Moment hierarchy for the mixed-spin (1/2, 3/2) Heisenberg model on the deltoidal trihexagonal lattice with centred squares, J = (1, 1, 1, 1, 1)

Spins 1/2 (A, C and D sites) and 3/2 (B sites) sit on the infinite deltoidal trihexagonal lattice with centred squares. Its 2D cell has twelve sites (A, B1 to B3, C1, C2, D1 to D6), and B1(−1,1) is B1 shifted by (−1,1) cells. Each cell's 36 bonds form five symmetry classes:
class 1, J₁ = 1: A–B1, A–B1(−1,1), A–B2, A–B2(0,1), A–B3, A–B3(−1,0) (making a connected net)
class 2, J₂ = 1: B1–C1, B1–C2, B2–C1, B2–C2(−1,0), B3–C1(0,1), B3–C2 (making a connected net)
class 3, J₃ = 1: B1–D1, B1–D2, B1–D3, B1–D5, B2–D1, B2–D2(−1,0), B2–D4(−1,0), B2–D6(0,−1), B3–D3(0,1), B3–D4, B3–D5, B3–D6 (spokes, making a connected net)
class 4, J₄ = 1: C1–D1, C1–D3, C1–D6(0,−1), C2–D2, C2–D4, C2–D5 (spokes, making three-arm stars)
class 5, J₅ = 1: A–D1, A–D2(−1,1), A–D3(−1,1), A–D4(−1,0), A–D5, A–D6 (spokes, making six-arm stars)
H = Σ J Sᵢ·Sⱼ counts each bond once, with ħ = 1. Bound the ground-state energy per site, e.

Bounds and proved ranges are rounded outwards (lower ends down, upper ends up). Gaps and percentages come from the printed numbers.

Let c₁, c₂, c₃, c₄, c₅ be the means of ⟨S·S⟩ over each class. Then e = 0.5 c₁ + 0.5 c₂ + c₃ + 0.5 c₄ + 0.5 c₅. Squares give a first bound. Their four-spin terms cancel by S×S = iS, and an unbonded pair is given its extreme S·S.
Let S be A's spin, and L₁ the sum over B1, B1(−1,1), B2, B2(0,1), B3, B3(−1,0) and L₅ the sum over D1, D2(−1,1), D3(−1,1), D4(−1,0), D5, D6. For U = −10S − 0.5 L₁ + iS×L₁ and V = 5 + S·L₁,
  0 ≤ U†·U + V² = 100 + 38S·L₁ + L₁².
On average S·L₁ = 6c₁ and L₁² ≤ 90, so 228c₁ ≥ −190.
Let S be B1's spin, and L₁ the sum over A, A(1,−1), L₂ the sum over C1, C2 and L₃ the sum over D1, D2, D3, D5. For U = −4.6 S − 1.3 L₁ − 1.5 L₂ − 1.5 L₃ + iS×(0.9 L₁ + L₂ + L₃) and V = 6.9 + S·(0.9 L₁ + L₂ + L₃),
  0 ≤ U†·U + V² = 126.96 + 29.51 S·L₁ + 32.8 S·L₂ + 32.8 S·L₃ + 4.7275 L₁² + 10.65 L₁·L₂ + 10.65 L₁·L₃ + 6L₂² + 12L₂·L₃ + 6L₃².
On average S·L₁ = 2c₁, S·L₂ = 2c₂, S·L₃ = 4c₃, L₁² ≤ 2, L₁·L₂ ≤ 1, L₁·L₃ ≤ 1 + 4c₅, L₂² ≤ 2, L₂·L₃ ≤ 1 + 4c₄ and L₃² ≤ 6, so 59.02 c₁ + 65.6 c₂ + 131.2 c₃ + 48c₄ + 42.6 c₅ ≥ −217.715.
Let S be C1's spin, and L₂ the sum over B1, B2, B3(0,−1) and L₄ the sum over D1, D3, D6(0,−1). For U = −5.5 S − 0.5 L₂ + iS×L₂ and V = 2.8 + S·L₂,
  0 ≤ U†·U + V² = 30.5275 + 20.1 S·L₂ + L₂².
On average S·L₂ = 3c₂ and L₂² ≤ 24.75, so 60.3 c₂ ≥ −55.2775.
Let S be D1's spin, and L₃ the sum over B1, B2, L₄ the spin of C1 and L₅ the spin of A. For U = −2.1 S − 0.4 L₃ − 0.5 L₄ − 0.5 L₅ + iS×(0.7 L₃ + 0.9 L₄ + L₅) and V = 1.1 + S·(0.7 L₃ + 0.9 L₄ + L₅),
  0 ≤ U†·U + V² = 4.5175 + 5.11 S·L₃ + 6.15 S·L₄ + 6.5 S·L₅ + 0.5275 L₃² + 1.345 L₃·L₄ + 1.45 L₃·L₅ + 0.8575 L₄² + 1.85 L₄·L₅ + L₅².
On average S·L₃ = 2c₃, S·L₄ = c₄, S·L₅ = c₅, L₃² ≤ 12, L₃·L₄ = 2c₂, L₃·L₅ = 2c₁, L₄² = 0.75, L₄·L₅ ≤ 0.25 and L₅² = 0.75, so 2.9 c₁ + 2.69 c₂ + 10.22 c₃ + 6.15 c₄ + 6.5 c₅ ≥ −12.703125.
Multiplying by 3171/5000000, 0.003288, 0.002233 and 0.05564 and adding gives e ≥ −1.66659 + R, with the remainder R = −0.00002 c₁ − 0.00002 c₂ − 0.00003 c₃ − 0.00001 c₄ − 0.00173 c₅ (rounded away from zero). Since c₁ ≤ 3/4, c₂ ≤ 3/4, c₃ ≤ 3/4, c₄ ≤ 1/4 and c₅ ≤ 1/4, R ≥ −0.00049. So e ≥ −1.6671.

Any state bounds e from above. These repeat a unit along the given cell vectors, perhaps with commuting or disjoint gates on top, so that interval arithmetic can evaluate them on the infinite lattice.
optimized unit | repeated by | e ≤
twelve unentangled spins | (1,0) (0,1) | −1.25 + 10⁻⁶
twelve spins with 36 commuting gates exp(−iθSᶻSᶻ), one a bond, in local axes | (1,0) (0,1) | −1.4519
one 12-site cluster | (1,0) (0,1) | −1.4072
one 12-site cluster joined by three 3-site gates | (1,0) (0,1) | −1.4686

The matrix ⟨P†Q⟩ over any list of operators is positive semidefinite in every state. A ground state averaged over symmetries keeps its energy, so entries can be equated under translations and 12 point operations, and many vanish or coincide by spin symmetries and time reversal. Optimizing over the remaining entries, or moments, is a semidefinite program, whose dual certificate is verified in interval arithmetic. Lists are centred on A, B1, C1 and D1, with 1 included, and reach is the sum of an operator's sites' distances from the centre, in bonds. For example, with A, B1, D1 as sites 0 to 2, the matrix's real part, summed over components, includes
P \ Q | S₀ | S₁ | S₂ | iS₀×S₁ | iS₀×S₂
S₀ | 3/4 | c₁ | c₅ | −c₁ | −c₅
S₁ | c₁ | 15/4 | c₃ | c₁ | 0
S₂ | c₅ | c₃ | 3/4 | 0 | c₅
iS₀×S₁ | −c₁ | c₁ | 0 | 15/8 − (1/2)c₁ | (1/2)c₃
iS₀×S₂ | −c₅ | 0 | c₅ | (1/2)c₃ | 3/8 − (1/2)c₅

rung | operators added (how many at each centre) | moments | e ≥ | relative gap to −1.4686 | uncertified c₁, c₂, c₃, c₄, c₅ | seconds
1 | Sᵢ to reach 1 (13+9+7+5) | 21 | −2.6042 | 77% | −1.68, −1.68, −1.68, 0.75, 0.75 | <0.1
2 | Sᵢ to reach 3 (85+61+43+55) | 174 | −2.6042 | 77% | −1.68, −1.68, −1.68, 0.75, 0.75 | 0.2
3 | Sᵢ·Sⱼ on bonds to reach 2 (24+16+12+8) | 225 | −1.8806 | 28% | −0.98, −1.04, −1.10, 0.23, 0.21 | 0.3
4 | Sᵢ×Sⱼ on bonds to reach 2 (24+16+12+8) | 299 | −1.5631 | 6.4% | −0.79, −0.88, −0.95, 0.23, 0.21 | 0.4
5 | rank-2 SᵢSⱼ on bonds to reach 2 (24+16+12+8) | 299 | −1.5631 | 6.4% | −0.79, −0.88, −0.95, 0.23, 0.21 | 0.4
6 | products of spins two steps apart to reach 2 (234+120+63+60) | 1335 | −1.5319 | 4.3% | −0.76, −0.87, −0.94, 0.24, 0.22 | 3
7 | Sᵢ to reach 5 (229+193+145+180); Sᵢ·Sⱼ on bonds to reach 4 (84+64+42+52); Sᵢ×Sⱼ on bonds to reach 4 (84+64+42+52); rank-2 SᵢSⱼ on bonds to reach 4 (84+64+42+52) | 4096 | −1.5235 | 3.7% | −0.76, −0.86, −0.94, 0.24, 0.22 | 42
Rank 2 is the symmetric traceless part of the tensor product, and pairs two steps apart get all three products. Three-spin products live on connected triples, as Sᵢ(Sⱼ·Sₖ) and Sᵢ·(Sⱼ×Sₖ). The levels of a two-arm star require 2c₃ ≥ −2, but rungs 1, 2 and 3 have −3.36, −3.36 and −2.20. Rung 4 has −1.90.

Starting from rung 6's −1.5319, each group of operators is either dropped or extended by one shell, and the extensions' gains were used to choose rung 7:
operators | e ≥ if dropped | next reach (how many) | moments | e ≥ if extended
Sᵢ | −1.6479 | 4 (145+121+79+108) | 1473 | −1.5264
Sᵢ·Sⱼ on bonds | −1.5504 | 3 (60+44+30+30) | 1762 | −1.5319
Sᵢ×Sⱼ on bonds | −1.5540 | 3 (60+44+30+30) | 2168 | −1.5285
rank-2 SᵢSⱼ on bonds | −1.5319 | 3 (60+44+30+30) | 2577 | −1.5319
products of spins two steps apart | −1.5631 | not run | – | –
three-spin products | absent | 2 (264+112+60+24) | 3062 | −1.5308
Dropping Sᵢ costs most, 0.116 or 183% of that rung's gap. Of the extensions that were run, that of Sᵢ gains most, 0.0055 or 8.7% of that rung's gap. Adding Sᵢ·Sⱼ on bonds gained 0.7236 at first, but only 0.0185 of that is lost by dropping them now.

Rung 7 raises the −1.6671 worked out above to −1.5235, with a separate certificate that isn't printed. So −1.5235 ≤ e ≤ −1.4686, which is 0.2186 to 0.2735 below the unentangled state's −1.25. Minimizing and maximizing a mean under rung 6 and e ≤ −1.4686 bounds it too.
symmetry-averaged mean | rung 7, uncertified | best trial state | proved range
c₁ | −0.761 | −0.731 | −0.822 to −0.495
c₂ | −0.864 | −0.826 | −0.907 to −0.598
c₃ | −0.940 | −0.919 | not run
c₄ | 0.238 | 0.236 | not run
c₅ | 0.219 | 0.222 | ≥ 0.029
S·S on A–C1 (2 steps) | 0.222 | not run | ≥ 0.073
S·S on A–D2 (2 steps) | 0.211 | not run | 0.063 to 0.247
S·S on A–B1(−1,0) (3 steps) | −0.618 | not run | −0.884 to −0.115
S·S on A–D1(1,0) (3 steps) | 0.202 | not run | not run
S·S on A–C1(1,0) (4 steps) | 0.204 | not run | not run

At other values of J₃, rung 6 and a state with commuting gates, its repeating unit and angles chosen afresh for each row, give these bounds, beside some of the rung's uncertified means:
J₃ | e ≥ | e ≤ | relative gap | c₃ | S·S on A–C1
0.25 | −0.9348 | −0.9214 | 1.5% | 0.37 | 0.22
0.5 | −1.0664 | −1.0161 | 5.0% | −0.90 | 0.21
0.75 | −1.2970 | −1.2319 | 5.3% | −0.93 | 0.22
1.25 | −1.7685 | −1.6739 | 5.7% | −0.95 | 0.22
1.5 | −2.0059 | −1.8973 | 5.7% | −0.95 | 0.23
2 | −2.4823 | −2.3465 | 5.8% | −0.95 | 0.23